Cutting planes from counting electrons and coupling spins: 5 electrons in 5 orbitals of the radical [C]#COC

The radical C₃H₃O (SMILES [C]#COC, with its heavy atoms numbered from the left). Bond lengths in Å: C1–C2 1.23. We keep 5 electrons in 5 localized ROHF/cc-pVDZ orbitals of the doublet, and freeze the other 24. Filled in the mean field: 1 = sp(C1), 2 = π(C1–C2). Half filled: 3 = π′(C1–C2). Empty: 4 = π*(C1–C2), 5 = π*′(C1–C2).

H = Σ h_pq E_pq + ½ Σ (pq|rs)(E_pq E_rs − δ_qr E_ps), where E_pq = a_p†a_q + b_p†b_q, and a and b annihilate up and down electrons. Our bounds are for this finite model, defined by these rounded integrals, with h_pq = h_qp, (pq|rs) = (qp|rs) = (rs|pq) and all others zero. Repulsion integrals under 2 were replaced by their mean field. All energies are in millihartree.
h11 = −2214, h22 = −2103, h33 = −2032, h44 = −1805, h55 = −1791, h13 = −10, h15 = 29, h24 = −169, h25 = −5, h34 = 5, h35 = −196, h45 = 1
(11|11) = 623, (11|22) = 387, (11|33) = 392, (11|44) = 459, (11|55) = 452, (22|22) = 493, (22|33) = 434, (22|44) = 483, (22|55) = 445, (33|33) = 460, (33|44) = 438, (33|55) = 466, (44|44) = 515, (44|55) = 471, (55|55) = 509
(12|12) = 27, (13|13) = 35, (14|14) = 61, (15|15) = 63, (23|23) = 19, (24|24) = 131, (25|25) = 13, (34|34) = 13, (35|35) = 123, (45|45) = 20
(11|13) = 30, (11|15) = −33, (11|24) = 119, (11|25) = 2, (11|34) = −3, (11|35) = 123, (22|13) = −7, (22|15) = 4, (22|24) = −26, (22|35) = −9, (33|13) = −6, (33|15) = 8, (33|24) = −7, (33|35) = 2, (44|13) = 2, (44|15) = −2, (44|24) = 13, (44|35) = 20, (55|13) = −2, (55|24) = 7, (55|35) = 19
(12|14) = 37, (12|34) = 4, (12|45) = −2, (13|15) = 33, (13|24) = 19, (13|35) = 23, (14|23) = 3, (14|25) = −2, (14|34) = 2, (14|45) = 2, (15|24) = −18, (15|35) = −17, (23|25) = −2, (23|45) = 16, (24|25) = 3, (24|34) = −2, (24|35) = 99, (25|34) = 12, (25|35) = 2, (34|35) = −2, (34|45) = 2

How far can a lower bound on the energy E of the lowest doublet be raised by linear inequalities that can be derived by hand, with no new matrix conditions? The variational 2-RDM (two-electron reduced density matrix) lower bound, or bootstrap, is a semidefinite program. Its unknowns are the one- and two-body moments (expectation values), and it minimizes ⟨H⟩ under conditions that the true state meets. The moments that it finds, the minimizer, need not be those of any state. They can be taken real, and averaged over spin rotations. For an open shell, averaging over rotations makes the program smaller but the bound weaker. We start with the sum rules ⟨N⟩ = 5, ⟨E_pq N⟩ = 5⟨E_pq⟩ and ⟨S²⟩ = ¾, and with ⟨O†O⟩ ≥ 0 for every O that removes two electrons (the P condition), adds two (Q) or moves one (G). At each step we try several further conditions, and keep the cheapest that gains at least two thirds as much as the best.

For orbital 1, say, α1 = a1†a1, β1 = b1†b1, α1′ = 1 − α1, n1 = E11, m1 = 2 − n1, q1 = n1 − 1, S1 is its spin, and s1 and d1 project on single and double occupation. A configuration lists the number of electrons in each orbital. The upper bound comes from a trial state, here the lowest doublet eigenvector, at −6507.765. Its main configurations, with their weights rounded down, are 22100 87.9%, 12200 5.8%, 20120 1.4%, 21011 1.2%, 12101 1.0%, 11210 0.71%. Numbers are computed in floating point unless they are called proved. Proved bounds are rounded outwards. Unproved energies and gains can be off by 1 in their last digit, as we round them so that they add up. Working uses the printed numbers, an expectation value given without working uses the unrounded moments, and a 0 may be a small number rounded.

Step 1. P, Q and G give −6524.886, which leaves a gap of 17.121. We show a few of the moments, rounded, in units of 10⁻³. We mostly pick ones that differ a lot from the trial state's, or that a test below depends on.
moment | meaning | trial state | minimizer
d4 | π*(C1–C2) doubly occupied | 19 | 29
d5 | π*′(C1–C2) doubly occupied | 8 | 23
m2 | holes in π(C1–C2) | 56 | 125
q3 | excess electrons in π′(C1–C2) | 54 | 134
m1n4 | holes in sp(C1) times electrons in π*(C1–C2) | 25 | 98
m2n4 | holes in π(C1–C2) times electrons in π*(C1–C2) | 88 | 126
E42E53 | electrons from π(C1–C2) to π*(C1–C2) and from π′(C1–C2) to π*′(C1–C2) | −162 | −243
Against the trial state, the minimizer changes the terms of H that move no electrons by +19.21. Among the others, it saves most on moving two electrons from π(C1–C2) and π′(C1–C2) to π*(C1–C2) and π*′(C1–C2) (−16.36), then a pair from π′(C1–C2) to π*′(C1–C2) (−6.63), then a pair from sp(C1) to π*(C1–C2) (−5.41).

To find the numbered tests, we scan thousands of simple inequalities at the minimizer, and pick a few that it breaks, favouring short ones with a large estimated gain. For contrast, we sometimes add one that it meets.

(1) Let T = S2 + S4 + S5, the spin of π(C1–C2), π*(C1–C2) and π*′(C1–C2), and X = s2 − s4 − s5. If just 2 is singly occupied, X = 1 and a spin is left over, so T² ≥ ¾. Otherwise X ≤ 0. So T² ≥ ¾X.
⟨T² − ¾X⟩ = ⟨(3/2) s4 + (3/2) s5 + 2 S2·S4 + 2 S2·S5 + 2 S4·S5⟩ = (3/2)(17) + (3/2)(10) + 2(−18) + 2(8) + 2(−7) = 6.5, so it holds. The trial state gives 47.

(2) X = α1′ + β2′ − β4 takes integer values, so X(X − 1) ≥ 0.
⟨½X(X − 1)⟩ = ⟨β4 + α1′β2′ − α1′β4 − β2′β4⟩ = 38 + 18 − 28 − 38 = −10, which is impossible. The trial state gives 1.9. Mixing in 10/11.9 ≈ 84% of the trial state would repair it, so alone it can close at most that much of the gap.

(3) W = S2·S4 − S1·S4 vanishes unless π*(C1–C2) has an unpaired electron. If only orbital 2 has one too, W ≥ −¾, and if only 1 has, W ≥ −¼. If both have, W is 0 in the quartet and ±½√3 in the doublets. So, rounding down, W ≥ −⅞ s4.
⟨⅞ s4 + S2·S4 − S1·S4⟩ = ⅞(17) + (−18) − 10 ≈ −13.1, which is impossible. The trial state gives 4.1. So alone it can close at most 13.1/17.2 ≈ 76% of the gap.

(4) The spin of π(C1–C2) can couple to π*′(C1–C2) only while that holds one electron, and S2·S5 is −¾ in a singlet and ¼ in a triplet. So S2·S5 ≤ ¼ s5.
⟨¼ s5 − S2·S5⟩ = ¼(10) − 8 = −5.5, which is impossible. The trial state gives 4.8. So alone it can close at most 5.5/10.3 ≈ 53% of the gap.

A condition's cost is its number of Lagrange multipliers: one for an equation or inequality, and r(r + 1)/2 for each spin block with r rows, which makes 1000 for P, Q and G. Its gain is the rise in the bound when we add it and solve again.
condition | cost | gain
(2) alone | 1 | 0.902
(3) alone | 1 | 0.630
(4) alone | 1 | 0.317
(2), (3) and (4) | 3 | 1.152
(4) for every choice of orbitals | 20 | 0.605
(1) for every choice of orbitals | 30 | 0.000
(2) for every choice of orbitals | 30 | 1.084
(3) for every choice of orbitals | 60 | 0.892
We keep (2) alone, and the gap falls to 16.219.

Step 2.
moment | meaning | trial state | minimizer
d5 | π*′(C1–C2) doubly occupied | 8 | 24
m2 | holes in π(C1–C2) | 56 | 134
q3 | excess electrons in π′(C1–C2) | 54 | 154
m2n4 | holes in π(C1–C2) times electrons in π*(C1–C2) | 88 | 132
E42E53 | electrons from π(C1–C2) to π*(C1–C2) and from π′(C1–C2) to π*′(C1–C2) | −162 | −231

(5) W = 3 S4·S5 − 5 S2·S5 vanishes unless π*′(C1–C2) has an unpaired electron. If only orbital 4 has one too, W ≥ −9/4, and if only 2 has, W ≥ −5/4. If both have, W is −½ in the quartet and −3 or 4 in the doublets. So W ≥ −3 s5.
⟨3 s5 + 3 S4·S5 − 5 S2·S5⟩ = 3(10) + 3(−7) − 5(8) = −31, which is impossible. The trial state gives 64. So alone it can close at most 31/95 ≈ 33% of the gap.

(6) An orbital that is empty or doubly occupied acts as a spin ½ (Anderson's pseudospin), which adding a pair flips. W = ¼[(n4 − 1)(n5 − 1) + (E45² + E54²)] is a product of the pseudospins of π*(C1–C2) and π*′(C1–C2). It is ¼ or −¾ if neither is singly occupied, and otherwise 0. So W ≤ ¼(1 − s4).
⟨¼(1 − s4) − W⟩ = ⟨¼ n5 + ½ d4 − ¼ n4n5 − ½ E54²⟩ = ¼(58) + ½(28) − ¼(68) − ½(16) = 3.5, so it holds. The trial state gives 10.4.

(7) X = α2′ + β2′ − α4 takes integer values, so X(X − 1) ≥ 0.
⟨½X(X − 1)⟩ = ⟨α4 + α2′β2′ − α2′α4 − β2′α4⟩ = 38 + 17 − 38 − 28 = −11, which is impossible. The trial state gives 3.1. So alone it can close at most 11/14.1 ≈ 78% of the gap.

condition | cost | gain
(5) alone | 1 | 0.270
(7) alone | 1 | 0.818
(3) alone | 1 | 0.009
(5) and (7) | 2 | 1.149
(6) for every choice of orbitals | 20 | 0.000
(7) for every choice of orbitals | 20 | 0.825
(5) for every choice of orbitals | 60 | 0.312
(3) for every choice of orbitals | 60 | 0.260
The last addition has cut the gain of (3) from 0.630 to 0.009. We keep (7) alone, and the gap falls to 15.401.

Step 3. The unit is now 10⁻⁴.
moment | meaning | trial state | minimizer
d5 | π*′(C1–C2) doubly occupied | 77 | 240
m2 | holes in π(C1–C2) | 565 | 1206
q3 | excess electrons in π′(C1–C2) | 540 | 1354
m2q3 | holes in π(C1–C2) times excess electrons in π′(C1–C2) | −39 | 635
E42E53 | electrons from π(C1–C2) to π*(C1–C2) and from π′(C1–C2) to π*′(C1–C2) | −1620 | −2256

(8) W = S3·S5 − 3 S2·S5 vanishes unless π*′(C1–C2) has an unpaired electron. If only orbital 3 has one too, W ≥ −¾, and if only 2 has, W ≥ −¾. If both have, W is −½ in the quartet and ½ ± ½√13 in the doublets. So, rounding down, W ≥ −(11/8) s5.
⟨(11/8) s5 + S3·S5 − 3 S2·S5⟩ = (11/8)(101) + (−84) − 3(90) ≈ −215, which is impossible. The trial state gives 293. So alone it can close at most 215/508 ≈ 42% of the gap.

(9) The spin of π*′(C1–C2) can't pair fully with π′(C1–C2) and π*(C1–C2) at once. They have spin j ≤ 1, and its product with a spin ½ is at least −(j + 1)/2. So S5·(S3 + S4) ≥ −s5.
⟨s5 + S3·S5 + S4·S5⟩ = 101 + (−84) + (−67) = −50, which is impossible. The trial state gives 222. So alone it can close at most 50/272 ≈ 18% of the gap.

(10) X = β3 + α4 + β5 − α1′ − α2′ takes integer values, so X(X − 1) ≥ 0.
⟨½X(X − 1)⟩ = ⟨α1′ + α2′ + α1′α2′ − α1′β3 − α1′α4 − α1′β5 − α2′β3 − α2′α4 − α2′β5 + β3α4 + β3β5 + α4β5⟩ = 741 + 603 + 157 − 575 − 201 − 254 − 468 − 362 − 175 + 222 + 91 + 171 = −50, which is impossible. The trial state gives 52. So alone it can close at most 50/102 ≈ 49% of the gap.

A triangle inequality says that the probabilities of an occupation pattern on three spin orbitals and of its opposite have a nonnegative sum.
condition | cost | gain
(8) alone | 1 | 0.308
(9) alone | 1 | 0.089
(10) alone | 1 | 0.110
(5) alone | 1 | 0.331
(9) for every choice of orbitals | 30 | 0.124
(8) for every choice of orbitals | 60 | 0.392
(5) for every choice of orbitals | 60 | 0.438
all triangle inequalities | 240 | 0.388
We keep (5) alone, and the gap falls to 15.070.

Step 4.
moment | meaning | trial state | minimizer
m2 | holes in π(C1–C2) | 565 | 1183
q3 | excess electrons in π′(C1–C2) | 540 | 1337
m1n4 | holes in sp(C1) times electrons in π*(C1–C2) | 253 | 830
m2n4 | holes in π(C1–C2) times electrons in π*(C1–C2) | 885 | 1235
E42E53 | electrons from π(C1–C2) to π*(C1–C2) and from π′(C1–C2) to π*′(C1–C2) | −1620 | −2195
Against the trial state, the minimizer changes the terms of H that move no electrons by +19.83. Among the others, it saves most on moving two electrons from π(C1–C2) and π′(C1–C2) to π*(C1–C2) and π*′(C1–C2) (−11.82), then a pair from π′(C1–C2) to π*′(C1–C2) (−7.30), then an electron from π(C1–C2) to π*(C1–C2) (−5.00).

(11) X = α1′ + α2′ − α4 takes integer values, so X(X − 1) ≥ 0.
⟨½X(X − 1)⟩ = ⟨α4 + α1′α2′ − α1′α4 − α2′α4⟩ = 376 + 139 − 190 − 364 = −39, which is impossible. The trial state gives 3.1.

condition | cost | gain
(11) alone | 1 | 0.078
(11) for every choice of orbitals | 10 | 0.229
(8) for every choice of orbitals | 60 | 0.061
all triangle inequalities | 240 | 0.278
We keep (11) for every choice of orbitals, and the gap falls to 14.841.

Step 5.
moment | meaning | trial state | minimizer
d4 | π*(C1–C2) doubly occupied | 191 | 281
m2 | holes in π(C1–C2) | 565 | 1094
q3 | excess electrons in π′(C1–C2) | 540 | 1331
S1·S4 | spin correlation of sp(C1) and π*(C1–C2) | 21 | 73
E42E53 | electrons from π(C1–C2) to π*(C1–C2) and from π′(C1–C2) to π*′(C1–C2) | −1620 | −2177

(12) The spin of π*(C1–C2) can't pair fully with π(C1–C2) and π*′(C1–C2) at once. They have spin j ≤ 1. So S4·(S2 + S5) ≥ −s4.
⟨s4 + S2·S4 + S4·S5⟩ = 189 + (−178) + (−64) = −53, which is impossible. The trial state gives 58. So alone it can close at most 53/111 ≈ 48% of the gap.

(13) The spin of sp(C1) can couple to π*(C1–C2) only while that holds one electron. So S1·S4 ≤ ¼ s4.
⟨¼ s4 − S1·S4⟩ = ¼(189) − 73 = −25.75, which is impossible. The trial state gives 37. So alone it can close at most 25.75/62.75 ≈ 41% of the gap.

condition | cost | gain
(12) alone | 1 | 0.086
(13) alone | 1 | 0.112
(13) for every choice of orbitals | 20 | 0.172
(12) for every choice of orbitals | 30 | 0.091
(8) for every choice of orbitals | 60 | 0.290
all triangle inequalities | 240 | 0.049
The last addition has raised the gain of (8) for every choice of orbitals from 0.061 to 0.290. We keep (8) for every choice of orbitals, and the gap falls to 14.551.

Erdahl's T1 condition is ⟨O†O + OO†⟩ ≥ 0 for any sum O of products of three annihilators. The three-body terms cancel. T2 is like T1, but for products of a creator followed by two annihilators. T2′ extends T2 by letting each of its two squares add its own single annihilators, on any of the same orbitals, to O.
These five additions cost 73, and close 15% of the gap. Leaving out each addition in turn would lose 0.188, 0.074, 0.007, 0.458 and 0.290. For comparison, P, Q and G would leave 5.655 with all of T1 at a cost of 875, or 0.814 with all of T2′ at a cost of 10455. On top of all of T2′, our inequalities would add next to nothing.

For the member of the multiplet with Sz = S, which S₊ annihilates, instead of the average over rotations, P, Q and G alone would cost 2795 and leave an energy gap of 5.690.

For the conditions that we kept, the Lagrange multipliers write H as a constant plus terms with nonnegative expectation values (a sum-of-squares certificate, too long to print). Rounding them and the trial state, checking in exact arithmetic and rounding the result outwards proves −6522.317 ≤ E ≤ −6507.765.
Evaluating the certificate in the trial state shows where the remaining gap is, rounded so as to add up: 2.476 in P, 2.772 in Q, 7.270 in G, 0.198 in (2), 0.110 in (7), 0.844 in (5), 0.395 in (11) for every choice of orbitals and 0.486 in (8) for every choice of orbitals.